Bazley's projection for a perturbed oscillator in two dimensions

(a) A particle in two dimensions has H = −∇² + V with V = V₀ + P, V₀ = 4r² and P = 2/r⁴ (ħ²/2m = 1). E₀ is its lowest energy with angular momentum ℓ = 1. Bound E₀ from below using only matrix elements of 1/P.
(b) As in (a), with P = 6/r⁴.

Bounds are rounded outwards (lower ones down, upper ones up). Gaps and percentages come from the rounded numbers as printed.

(a) Writing ψ = re^(iθ)f(r) makes f a radial function in 4 dimensions, with ∇²f = f″ + 3f′/r and weight r³.

With V₀ alone the levels are eₙ = 2(4n + 4), so E₀ ≥ 8. As P > 0, Cauchy–Schwarz gives P ≥ Σ|φᵢ⟩(M⁻¹)ᵢⱼ⟨φⱼ| over the first few eigenfunctions, with Mᵢⱼ = (φᵢ, φⱼ/P). This leaves all other levels unmoved. Here 1/P = r⁴/2. In units of ‖φ₀‖², integrals are averages over e^(−2r²), with ⟨rⁿ⁺²⟩/⟨rⁿ⟩ = (n + 4)/4.

Start with φ₀ = e^(−r²):
  M₀₀ = ⟨r⁴/2⟩ = 3/4
The lowest level moves to 8 + 4/3 = 28/3, which is under e₁ = 16 and so bounds E₀.

Add φ₁ = (1 − r²)e^(−r²), of energy 16 and squared norm 1/2:
  M₀₁ = ⟨r⁴/2 − r⁶/2⟩ = 3/4 − 3/2 = −3/4
  M₁₁ = ⟨r⁴/2 − r⁶ + r⁸/2⟩ = 3/4 − 3 + 15/4 = 3/2
On this span the operator is diag(e) + M⁻¹diag(‖φ‖²) = [[32/3, 2/3], [4/3, 50/3]]. Its characteristic equation 9E² − 246E + 1592 = 0 has no root below 10.52, which is under e₂ = 24 and so bounds E₀.

Add φ₂ = (1 − 2r² + 2r⁴/3)e^(−r²), of energy 24 and squared norm 1/3:
  M₀₂ = ⟨r⁴/2 − r⁶ + r⁸/3⟩ = 3/4 − 3 + 5/2 = 1/4
  M₁₂ = ⟨r⁴/2 − 3r⁶/2 + 4r⁸/3 − r¹⁰/3⟩ = 3/4 − 9/2 + 10 − 15/2 = −5/4
  M₂₂ = ⟨r⁴/2 − 2r⁶ + 8r⁸/3 − 4r¹⁰/3 + 2r¹²/9⟩ = 3/4 − 6 + 20 − 30 + 35/2 = 9/4
On this span the operator is diag(e) + M⁻¹diag(‖φ‖²) = [[178/15, 22/15, 2/5], [44/15, 266/15, 8/15], [6/5, 4/5, 122/5]]. Its characteristic equation 45E³ − 2430E² + 41736E − 225808 = 0 has no root below 11.19, which is under e₃ = 32 and so bounds E₀.

Upper bound. Take f = r²φ with φ = e^(−5r²/4). Averaging over the normalized φ², ⟨rⁿ⁺²⟩/⟨rⁿ⟩ = (n + 4)/5, so ⟨r²⟩ = 4/5, ⟨r⁴⟩ = 24/25 and ⟨r⁶⟩ = 192/125. Then
  norm = ⟨r⁴⟩ = 24/25
  kinetic = ⟨25r⁶/4 − 10r⁴ + 4r²⟩ = 48/5 − 48/5 + 16/5 = 16/5
  potential = ⟨4r⁶ + 2⟩ = 768/125 + 2 = 1018/125
and E₀ ≤ (16/5 + 1018/125)/(24/25) = 709/60 < 11.82.

So 11.19 ≤ E₀ ≤ 11.82, a gap of 17% of the shift that P causes (3.72). Numerically (uncertified) E₀ ≈ 11.723. On the same scale the lower bounds 8.00, 9.33, 10.52 and 11.19 miss it by 100%, 64%, 32% and 14%, and the upper by 2.6%.

(b) With V₀ alone the levels are eₙ = 2(4n + 4), so E₀ ≥ 8. Here 1/P = r⁴/6.

Start with φ₀ = e^(−r²):
  M₀₀ = ⟨r⁴/6⟩ = 1/4
The lowest level moves to 8 + 4 = 12, which is under e₁ = 16 and so bounds E₀.

Add φ₁ = (1 − r²)e^(−r²), of energy 16 and squared norm 1/2:
  M₀₁ = ⟨r⁴/6 − r⁶/6⟩ = 1/4 − 1/2 = −1/4
  M₁₁ = ⟨r⁴/6 − r⁶/3 + r⁸/6⟩ = 1/4 − 1 + 5/4 = 1/2
On this span the operator is diag(e) + M⁻¹diag(‖φ‖²) = [[16, 2], [4, 18]]. Its characteristic equation E² − 34E + 280 = 0 has no root below 14, which is under e₂ = 24 and so bounds E₀.

Add φ₂ = (1 − 2r² + 2r⁴/3)e^(−r²), of energy 24 and squared norm 1/3:
  M₀₂ = ⟨r⁴/6 − r⁶/3 + r⁸/9⟩ = 1/4 − 1 + 5/6 = 1/12
  M₁₂ = ⟨r⁴/6 − r⁶/2 + 4r⁸/9 − r¹⁰/9⟩ = 1/4 − 3/2 + 10/3 − 5/2 = −5/12
  M₂₂ = ⟨r⁴/6 − 2r⁶/3 + 8r⁸/9 − 4r¹⁰/9 + 2r¹²/27⟩ = 1/4 − 2 + 20/3 − 10 + 35/6 = 3/4
On this span the operator is diag(e) + M⁻¹diag(‖φ‖²) = [[98/5, 22/5, 6/5], [44/5, 106/5, 8/5], [18/5, 12/5, 126/5]]. Its characteristic equation 5E³ − 330E² + 6984E − 46896 = 0 has no root below 14.119, which is under e₃ = 32 and so bounds E₀.

Upper bound. Take f = (r² + 10r⁴/3)φ with φ = e^(−4r²/3). Averaging over the normalized φ², ⟨rⁿ⁺²⟩/⟨rⁿ⟩ = 3(n + 4)/16, so ⟨r²⟩ = 3/4, ⟨r⁴⟩ = 27/32, ⟨r⁶⟩ = 81/64, ⟨r⁸⟩ = 1215/512 and ⟨r¹⁰⟩ = 10935/2048. Then
  norm = ⟨100r⁸/9 + 20r⁶/3 + r⁴⟩ = 3375/128 + 135/16 + 27/32 = 4563/128
  kinetic = ⟨6400r¹⁰/81 − 5120r⁸/27 + 704r⁶/9 + 128r⁴/3 + 4r²⟩ = 3375/8 − 450 + 99 + 36 + 3 = 879/8
  potential = ⟨400r¹⁰/9 + 80r⁸/3 + 4r⁶ + 200r⁴/3 + 40r² + 6⟩ = 30375/128 + 2025/32 + 81/16 + 225/4 + 30 + 6 = 50931/128
and E₀ ≤ (879/8 + 50931/128)/(4563/128) = 21665/1521 < 14.244.

So 14.119 ≤ E₀ ≤ 14.244, a gap of 2.0% of the shift that P causes (6.16). Numerically (uncertified) E₀ ≈ 14.1632. On the same scale the lower bounds 8.000, 12.000, 14.000 and 14.119 miss it by 100%, 35%, 2.6% and 0.72%, and the upper by 1.3%.